Quantum free energy of two trapped particles with a double-well bond at T = 1

With ħ and Boltzmann's constant 1, H = (p_x² + p_y²)/2 + V on the whole plane, and V = (1/2)x² + (1/2)y² − (3/2)(x − y)² + (1/8)(x − y)⁴. Bound F = −T ln Z, where Z = tr e^(−H/T).

Bounds are rounded outwards (lower ones down, upper ones up), and the gaps between them come from the printed numbers, unless stated otherwise.

Expanded, V = (1/8)x⁴ − (1/2)x³y + (3/4)x²y² − (1/2)xy³ + (1/8)y⁴ − x² + 3xy − y².

Take a Gaussian state centred at (−19/20, 19/20) with covariances [13/20, 9/20; 9/20, 13/20] in position and [4/3, −2/9; −2/9, 4/3] in momentum. By Wick, ⟨x⁴⟩ ≈ 5.60176, ⟨x³y⟩ ≈ −0.478506, ⟨x²y²⟩ ≈ 1.190756, ⟨xy³⟩ ≈ −0.478506, ⟨y⁴⟩ ≈ 5.60176, ⟨x²⟩ ≈ 1.5525, ⟨xy⟩ ≈ −0.4525 and ⟨y²⟩ ≈ 1.5525, so ⟨H⟩ ≈ 1.333333 + 0.700220 + 0.239253 + 0.893067 + 0.239253 + 0.700220 − 1.552500 − 1.357500 − 1.552500 ≈ −0.35715. The covariances' product has eigenvalues (n + ½)² = 14/45, 11/9, and those Bose occupations give the entropy S = Σ[(n + 1)ln(n + 1) − n ln n] ≈ 1.28806. Any state has ⟨H⟩ − TS ≥ F (Gibbs–Bogoliubov), so F ≤ −1.6452.

Oscillator states |n,m⟩ of frequencies 1 and 1 have ⟨H⟩ = (3/16)n² + (3/4)nm + (3/16)m² + (1/16)n + (1/16)m − 1/8, whose lowest values are −0.125, 0.125, 0.125, 0.750, 0.750, 1.125. By Peierls's inequality their Boltzmann factors sum to at most Z, so all those with n, m ≤ 17 together give F ≤ −1.5744.

From below, V = (1/3)x² + (1/3)xy + (1/3)y² − 32/9 + P with P = (1/8)(x² − 2xy + y² − 16/3)² ≥ 0. Dropping P lowers every level, and leaves a harmonic well with floor −32/9, Hessian [2/3, 1/3; 1/3, 2/3] and ω² = 1/3, 1. The floor plus Σ T ln(2 sinh(ω/2T)), about −3.55556 − 0.53546 + 0.04132, gives F ≥ −4.0497.

Golden–Thompson, tr e^(A+B) ≤ tr e^A e^B, puts F above its classical value: Z ≤ (T/2π) ∫e^(−V/T). The first factor is 0.159155, and interval arithmetic puts the integral at most 98.747, so F ≥ −2.7547.

Jensen's inequality for paths about their centroid (Feynman–Hibbs) smears V with variance 1/(12T) = 1/12 into (1/8)x⁴ − (1/2)x³y + (3/4)x²y² − (1/2)xy³ + (1/8)y⁴ − (7/8)x² + (11/4)xy − (7/8)y² − 5/32. The same formula then bounds Z from below, with an integral of at least 68.30, so F ≤ −2.3860.

Another split, picked for its gap in a larger basis, is V = x² − xy + y² − 8 + P with P = (1/8)(x² − 2xy + y² − 8)². Now keep P, and let Π project on the harmonic well's states of few quanta. The levels of ΠHΠ bound F from above. Replacing P by the smaller PΠ(ΠPΠ)⁻¹ΠP (Bazley–Fox) bounds it from below, and changes only finitely many harmonic levels, so the rest sum exactly. Gaps are relative to the estimated mean energy above V's minimum, Δ ≈ 2.76.
quanta | states | F ≥ | F ≤ | gap/Δ | time
1 | 3 | −5.703 | −0.559 | 186% | <0.01 s
2 | 6 | −4.824 | −1.326 | 127% | <0.01 s
4 | 15 | −3.311 | −2.178 | 41% | <0.01 s
6 | 28 | −2.608 | −2.349 | 9.4% | <0.01 s
8 | 45 | −2.445 | −2.397 | 1.7% | <0.01 s
12 | 91 | −2.4146 | −2.4125 | 0.076% | 0.03 s
16 | 153 | −2.41369 | −2.41358 | 0.0040% | 0.08 s
22 | 276 | −2.4136571 | −2.4136553 | 6.5×10⁻⁵% | 0.2 s
30 | 496 | −2.4136567 | −2.4136565 | 7.2×10⁻⁶% | 0.9 s
With 28 states the first levels lie in [−1.22, −1.18], [−1.15, −1.07], [−0.22, −0.17], [−0.15, −0.07], [0.36, 0.83], [0.78, 0.89]. With the first split, 45 states would leave an unrounded gap of 17% of Δ. That split's harmonic bound beats the first row's lower bound.

These are the bounds on F over a range of temperatures, with each simple method's parameters chosen anew.
T | harmonic: F ≥ | classical: F ≥ | 496 states | Gaussian: F ≤ | Peierls: F ≤ | Hibbs: F ≤
2 | −7.158 | −5.232 | [−5.063, −5.062] | −4.044 | −4.162 | −5.056
1 | −4.050 | −2.755 | [−2.414, −2.413] | −1.645 | −1.574 | −2.386
1/2 | −2.992 | −2.222 | [−1.592, −1.591] | −1.200 | −0.954 | −1.458
1/4 | −2.681 | −2.322 | [−1.347, −1.346] | −1.130 | −0.937 | −0.895